A sum of squares for two coupled anharmonic coordinates

(a) A particle in two dimensions has H = −∇² + V with V = 9x⁴ − x³y + 2y⁴ (ħ²/2m = 1). E₀ is its lowest energy. Enclose E₀ between a sum of squares and a Gaussian.
(b) As in (a), with V = 9x⁴ − 2x³y + 2y⁴.
(c) As in (a), with V = 9x⁴ − 4x³y + 2y⁴.

Bounds are rounded outwards (lower ones down, upper ones up). Gaps and percentages come from the rounded numbers as printed.

(a) For any real vector field W, H = ΣAᵢ†Aᵢ + U with Aᵢ = ∂ᵢ + Wᵢ and U = V + div W − |W|². So E₀ ≥ min U.

W = (3x/2, 3y/2) has div W = 3 and |W|² = 9x²/4 + 9y²/4, so
  U = 9x⁴ − x³y + 2y⁴ − 9x²/4 − 9y²/4 + 3
    = 9(x² − xy/18 − y²/36 − 11/72)² + (287/144)(−2xy/287 + y² − 335/574)² + (271/574)(xy − 97/542)² + x²/2 + 568/271
and E₀ ≥ 568/271 > 2.09.

W = (2x, y) has div W = 3 and |W|² = 4x² + y², so
  U = 9x⁴ − x³y + 2y⁴ − 4x² − y² + 3
    = 9(x² − xy/18 − y²/18 − 2/9)² + (71/36)(−xy/71 + y² − 22/71)² + (69/71)(xy − 17/138)² + 649/276
and E₀ ≥ 649/276 > 2.35.

Upper bound. Let ψ² be Gaussian with covariance C = [[α, κ], [κ, β]] and mean 0, so that its kinetic energy is tr C⁻¹/4. Here ⟨V⟩ = 27α² − 3ακ + 6β². With α = 1/6, β = 1/3 and κ = 0, E₀ ≤ (3/2 + 3/4) + (3/4 + 2/3) = 11/3 < 3.67.

So 2.35 ≤ E₀ ≤ 3.67, a gap of 37% of the zero-point energy. Numerically (uncertified) E₀ ≈ 3.540. On the same scale the lower bounds 2.09 and 2.35 miss it by 41% and 34%, and the upper by 3.7%.

(b) W = (3x/2, 3y/2) has div W = 3 and |W|² = 9x²/4 + 9y²/4, so
  U = 9x⁴ − 2x³y + 2y⁴ − 9x²/4 − 9y²/4 + 3
    = 9(x² − xy/9 − y²/18 − 1/8)² + (71/36)(−2xy/71 + y² − 171/284)² + (63/71)(xy − 5/28)² + 237/112
and E₀ ≥ 237/112 > 2.11.

W = (2x, y) has div W = 3 and |W|² = 4x² + y², so
  U = 9x⁴ − 2x³y + 2y⁴ − 4x² − y² + 3
    = 9(x² − xy/9 − y²/18 − 2/9)² + (71/36)(−2xy/71 + y² − 22/71)² + (63/71)(xy − 17/63)² + 145/63
and E₀ ≥ 145/63 > 2.30.

W = (7x/3 − y/12, 4y/3 − x/12) has div W = 11/3 and |W|² = 785x²/144 − 11xy/18 + 257y²/144, so
  U = 9x⁴ − 2x³y + 2y⁴ − 785x²/144 + 11xy/18 − 257y²/144 + 11/3
    = 9(x² − xy/9 − y²/36 − 785/2592)² + (287/144)(−4xy/287 + y² − 10037/20664)² + (223/574)(xy − 1/36)² + 2731/1152
and E₀ ≥ 2731/1152 > 2.37.

Upper bound. Here ⟨V⟩ = 27α² − 6ακ + 6β². With α = 1/6, β = 1/3 and κ = 1/75, E₀ ≤ (1875/1246 + 1875/2492) + (3/4 − 1/75 + 2/3) < 3.67.

So 2.37 ≤ E₀ ≤ 3.67, a gap of 37% of the zero-point energy. Numerically (uncertified) E₀ ≈ 3.536. On the same scale the lower bounds 2.11, 2.30 and 2.37 miss it by 40%, 35% and 33%, and the upper by 3.8%.

(c) W = (3x/2, 3y/2) has div W = 3 and |W|² = 9x²/4 + 9y²/4, so
  U = 9x⁴ − 4x³y + 2y⁴ − 9x²/4 − 9y²/4 + 3
    = 9(x² − 2xy/9 − y²/18 − 1/8)² + (71/36)(−4xy/71 + y² − 171/284)² + (39/71)(xy − 15/26)² + 51/26
and E₀ ≥ 51/26 > 1.96.

W = (13x/6 − y/6, 7y/6 − x/6) has div W = 10/3 and |W|² = 85x²/18 − 10xy/9 + 25y²/18, so
  U = 9x⁴ − 4x³y + 2y⁴ − 85x²/18 + 10xy/9 − 25y²/18 + 10/3
    = 9(x² − 2xy/9 − y²/18 − 85/324)² + (71/36)(−4xy/71 + y² − 535/1278)² + (39/71)(xy − 10/351)² + 7480/3159
and E₀ ≥ 7480/3159 > 2.36.

Upper bound. Here ⟨V⟩ = 27α² − 12ακ + 6β². With α = 1/6, β = 1/3 and κ = 1/60, E₀ ≤ (300/199 + 150/199) + (3/4 − 1/30 + 2/3) = 43517/11940 < 3.65.

So 2.36 ≤ E₀ ≤ 3.65, a gap of 37% of the zero-point energy. Numerically (uncertified) E₀ ≈ 3.519. On the same scale the lower bounds 1.96 and 2.36 miss it by 44% and 33%, and the upper by 3.7%.